28 free fermions in a polyomino of 13 squares

A B · · ·
· C D · ·
E F G H ·
I J K L M

A to M are unit squares. Spinless fermions fill the lowest 28 levels λₙ of the continuum −∇² in their union, which has hard walls. Bound each level and the total energy. Which level is sin πx sin πy?

Bounds are rounded outwards (lower ones down, upper ones up). Gaps and percentages come from the printed bounds.

With area 13, the Li–Yau bound on the sum is 2π×28²/13 ≥ 378.9. Cutting the region into rectangles, and freeing each side that isn't entirely wall, lowers every level. A rectangle's levels are π² times the sum of (half-waves/length)² along x and y:

piece | size | hard on | levels/π²
AB | 2×1 | left, right, top | (1/2)² + (1/2)² = 1/2; 1 + (1/2)² = 5/4; (1/2)² + (3/2)² = 5/2; (3/2)² + (1/2)² = 5/2; too high: 1 + (3/2)² = 13/4
CD | 2×1 | left, right | (1/2)² + 0 = 1/4; 1 + 0 = 1; (1/2)² + 1 = 5/4; 1 + 1 = 2; (3/2)² + 0 = 9/4; too high: (3/2)² + 1 = 13/4
EFGHIJKL | 4×2 | left, bottom | (1/8)² + (1/4)² = 5/64; (3/8)² + (1/4)² = 13/64; (5/8)² + (1/4)² = 29/64; (1/8)² + (3/4)² = 37/64; (3/8)² + (3/4)² = 45/64; (7/8)² + (1/4)² = 53/64; (5/8)² + (3/4)² = 61/64; (7/8)² + (3/4)² = 85/64; (9/8)² + (1/4)² = 85/64; (1/8)² + (5/4)² = 101/64; (3/8)² + (5/4)² = 109/64; (9/8)² + (3/4)² = 117/64; (5/8)² + (5/4)² = 125/64; (11/8)² + (1/4)² = 125/64; (7/8)² + (5/4)² = 149/64; (11/8)² + (3/4)² = 157/64; (13/8)² + (1/4)² = 173/64; (9/8)² + (5/4)² = 181/64; too high: (1/8)² + (7/4)² = 197/64
M | 1×1 | right, bottom, top | (1/2)² + 1 = 5/4; too high: (3/2)² + 1 = 13/4

Hard partitions raise every level:

piece | size | levels/π²
AB, CD | 2×1 | (1/2)² + 1 = 5/4; 1 + 1 = 2; (3/2)² + 1 = 13/4; (1/2)² + 2² = 17/4; too high: 1 + 2² = 5
EFGHIJKL | 4×2 | (1/4)² + (1/2)² = 5/16; (1/2)² + (1/2)² = 1/2; (3/4)² + (1/2)² = 13/16; (1/4)² + 1 = 17/16; (1/2)² + 1 = 5/4; 1 + (1/2)² = 5/4; (3/4)² + 1 = 25/16; (5/4)² + (1/2)² = 29/16; 1 + 1 = 2; (1/4)² + (3/2)² = 37/16; (1/2)² + (3/2)² = 5/2; (3/2)² + (1/2)² = 5/2; (5/4)² + 1 = 41/16; (3/4)² + (3/2)² = 45/16; 1 + (3/2)² = 13/4; (3/2)² + 1 = 13/4; (7/4)² + (1/2)² = 53/16; (5/4)² + (3/2)² = 61/16; (1/4)² + 2² = 65/16; (7/4)² + 1 = 65/16; (1/2)² + 2² = 17/4; 2² + (1/2)² = 17/4; too high: (3/2)² + (3/2)² = 9/2
M | 1×1 | 1 + 1 = 2; too high: 1 + 2² = 5

Crouzeix–Raviart levels μₙ on triangles of diameter at most h give 1/λₙ ≤ 1/μₙ + (0.1893h)² (Liu). This proves λ₃₀ ≥ 38.2, which lets the Lehmann–Goerisch method turn 29 piecewise polynomial Ritz functions into lower bounds. Level by level, there are four lower bounds and two upper ones:

n | ≥ cut | ≥ enclosing 5×4 box | ≥ Liu | ≥ Lehmann | ≤ Ritz | ≤ partitioned
1 | 0.77 | 1.01 | 2.24 | 2.2600 | 2.2601 | 3.09
2 | 2.00 | 2.19 | 4.57 | 4.5910 | 4.5911 | 4.94
3 | 2.46 | 2.86 | 5.43 | 5.4593 | 5.4594 | 8.02
4 | 4.47 | 4.04 | 7.67 | 7.7169 | 7.7170 | 10.49
5 | 4.93 | 4.16 | 9.05 | 9.1363 | 9.1364 | 12.34
6 | 5.70 | 5.94 | 9.99 | 10.0761 | 10.0762 | 12.34
7 | 6.93 | 6.02 | 10.98 | 11.0542 | 11.0543 | 12.34
8 | 8.17 | 6.93 | 11.80 | 11.8882 | 11.8883 | 12.34
9 | 9.40 | 7.13 | 12.95 | 13.0332 | 13.0333 | 15.43
10 | 9.86 | 8.78 | 14.81 | 14.9050 | 14.9051 | 17.89
11 | 12.33 | 9.10 | 15.12 | 15.2296 | 15.2297 | 19.74
12 | 12.33 | 10.26 | 16.90 | 17.0267 | 17.0268 | 19.74
13 | 12.33 | 10.48 | 17.64 | 17.7914 | 17.7916 | 19.74
14 | 13.10 | 11.44 | 19.10 | 19.2865 | 19.2866 | 19.74
15 | 13.10 | 11.86 | 19.60 | 19.7392 | 19.7393 | 22.83
16 | 15.57 | 12.33 | 22.14 | 22.3872 | 22.3874 | 24.68
17 | 16.80 | 13.42 | 22.70 | 22.9516 | 22.9518 | 24.68
18 | 18.04 | 14.82 | 23.72 | 24.0025 | 24.0027 | 25.30
19 | 19.27 | 15.42 | 25.01 | 25.2949 | 25.2951 | 27.76
20 | 19.27 | 15.81 | 26.39 | 26.6944 | 26.6947 | 32.08
21 | 19.73 | 16.18 | 27.01 | 27.3669 | 27.3673 | 32.08
22 | 22.20 | 16.67 | 28.57 | 28.9102 | 28.9108 | 32.08
23 | 22.97 | 17.00 | 29.53 | 29.9086 | 29.9093 | 32.08
24 | 24.21 | 18.97 | 30.56 | 30.9804 | 30.9812 | 32.70
25 | 24.67 | 19.73 | 31.30 | 31.8055 | 31.8064 | 37.63
26 | 24.67 | 19.76 | 31.62 | 32.0510 | 32.0523 | 40.10
27 | 26.67 | 19.96 | 34.16 | 34.6600 | 34.6632 | 40.10
28 | 27.91 | 21.73 | 35.39 | 35.9317 | 35.9383 | 41.95

Below, bracketing sums the cut and partitioned columns, and the finer Liu row and the last row sum theirs. The other rows are separate runs. Rows with a polynomial degree use Lehmann–Goerisch and Ritz, on meshes that are plain or graded towards the re-entrant corners. Liu's totals are compared with the last upper bound.

method | size | total ≥ | total ≤ | gap/upper | time
bracketing | 4 and 4 pieces | 399 | 635 | 37% | –
Liu, h = 0.35 | 584 edges | 473.4 | – | 14% | 0.1 s
Liu, h = 0.088 | 9824 edges | 545.9 | – | 1.1% | 2.6 s
degree 2 | 169 functions | no bound, as Ritz value 29 is 40.31 | 584.3 | – | 20 ms
degree 3 | 409 functions | 535 | 555 | 3.6% | 90 ms
degree 3, graded | 919 functions | 543.4 | 553.5 | 1.8% | 0.2 s
degree 5, graded | 4101 functions | 552.138 | 552.156 | 0.0033% | 0.7 s

The function sin πx sin πy vanishes on every grid line, so 2π² = 19.739… is an exact level. Only the enclosure of λ₁₅ contains it, so it is that level, and simple. It has 13 nodal domains, where Courant's theorem allows 15.